Deep tunnelling of CD₃ in methyldisulfane

The CD₃ group of methyldisulfane (SMILES CSS), with the dihedral C–S–S–H near 90°, turns about its C–S bond. In cm⁻¹, on 2π-periodic functions,

H = −2.9 d²/dφ² + V, V = 639(1 − cos 3φ)/2 + 2(1 − cos 6φ)/2.

V was fitted to MP2/def2-TZVPP energies along a relaxed scan, and F = 2.9 comes from the reduced moment of inertia; the rounded numbers define H.

The ground state, of energy E₀, has period 2π/3. The lowest level whose state gains a phase exp(2πi/3) over that angle lies higher by δ. Bound δ without subtracting two energies. All claims are about this model, not about experiment.

Bounds on E₀, δ and the integrals M and R are rounded outwards (lower ones down, upper ones up), but the tabulated q± and ψ± to the nearest. Ratios, percentages and bounds on δ come from the printed numbers.

Put θ = 3φ, let ψ be the ground state, and write M = ∫ψ² dθ and R = ∫ψ⁻² dθ over one period. Write the other state as fψ, with f(θ + 2π) = exp(2πi/3)f(θ). Then δ = min 26.1∫ψ²|f′|²/∫ψ²|f|². Over any period f changes by √3|f|, so by Cauchy–Schwarz 3|f|² ≤ R∫ψ²|f′|², and δ ≥ 78.3/(MR). Since 4·2 < 639, V rises all the way from θ = 0 to π, and ψ falls. Now try f = 1 + (exp(2πi/3) − 1)t, with t(θ) = R⁻¹∫₀^θ ψ⁻². It has |f|² = 1 − 3t(1 − t), and ψ²t ≤ θ/R up to π, so ∫ψ²|f|² ≥ M − 3π²/R and δ ≤ 78.3/(MR − 3π²).

A rough E₀ is enough. With c = cos θ, exp(2.36c) has local energy 176.1334 − 257.904c + 143.3666c² ≥ 60.1, which is Barta's lower bound. The state cos^10(θ/2) has ⟨c⟩ = 10/11 and energy 26.1·10²/76 + 639/22 + 2·21/(11·12) ≈ 34.34 + 29.05 + 0.32. So 60.1 ≤ E₀ ≤ 63.8.

Start at the barrier top with ψ = 1, ψ′ = 0, and follow ψ″ = qψ, q = (V − E₀)/26.1, into the well. By Sturm's comparison a larger q makes ψ larger. On 4 steps of 45°, use q₊ = (max V − 60.1)/26.1 or q₋ = (min V − 63.8)/26.1, with values of ψ± at each step's end:

θ | V | q₋ | q₊ | ψ₋ | ψ₊
180° to 135° | 639.0 to 546.4 | 18.49 | 22.18 | 14.7 | 20.2
135° to 90° | 546.4 to 321.5 | 9.874 | 18.63 | 204 | 627
90° to 45° | 321.5 to 94.6 | 1.179 | 10.02 | 852 | 8890
45° to 0° | 94.6 to 0.0 | −2.444 | 1.321 | held | 38000

The first entries are cosh(4.300π/4) and cosh(4.710π/4). ψ₋ is held constant from the step on which it would turn down, since the true ψ keeps rising. Integrating exactly, M ≤ 2∫ψ₊² ≤ 8.93×10⁸ and R ≤ 2∫ψ₋⁻² ≤ 0.466, which already proves δ ≥ 1.88×10⁻⁷ cm⁻¹. The table refines the steps, and its starred rows use 63.24 ≤ E₀ ≤ 63.242, from 11 plane waves and a Schur complement.

steps | M | R | δ | upper/lower | time
4 | [1590000, 8.93×10⁸] | [0.424, 0.466] | [1.88×10⁻⁷, 0.000117] | 620 | <1 ms
20 | [2.99×10⁷, 1.14×10⁸] | [0.4253, 0.4291] | [1.60×10⁻⁶, 6.16×10⁻⁶] | 3.9 | 2 ms
100 | [4.91×10⁷, 7.10×10⁷] | [0.4258, 0.4277] | [2.57×10⁻⁶, 3.75×10⁻⁶] | 1.46 | 7 ms
500 | [5.41×10⁷, 6.45×10⁷] | [0.4259, 0.4275] | [2.83×10⁻⁶, 3.40×10⁻⁶] | 1.20 | 30 ms
2500 | [5.52×10⁷, 6.33×10⁷] | [0.4259, 0.4274] | [2.89×10⁻⁶, 3.34×10⁻⁶] | 1.16 | 200 ms
2500* | [5.629×10⁷, 5.685×10⁷] | [0.427168, 0.427186] | [3.224×10⁻⁶, 3.257×10⁻⁶] | 1.010 | 200 ms
20000* | [5.6530×10⁷, 5.6603×10⁷] | [0.4271755, 0.4271783] | [3.2382×10⁻⁶, 3.2425×10⁻⁶] | 1.0013 | 1.4 s

At 2500 steps the rough E₀ accounts for 93% of ln(upper/lower). In the end E₀ is known to 0.002 cm⁻¹ and δ to 4.3×10⁻⁹, or 0.13% of itself; subtraction would need both levels to 11 digits (uncertified, it gives 3.2404×10⁻⁶). Half a tunnelling period of the CD₃ group in methyldisulfane is about 5.2×10⁻⁶ s. Mathieu's deep-well formula 156.6·√(2/π)·s^(3/4)·exp(−4√s), with s = 639/26.1 ≈ 24.4828 and the term 2(1 − cos 6φ)/2 ignored, gives 3.49×10⁻⁶, or 1.08 times the lower bound.

Gaps and ratios use the printed bounds unless stated. Intermediate decimals and uncertified values are each rounded from full precision. The final bounds are the row with 20000 steps, and the worked staircase is the first row.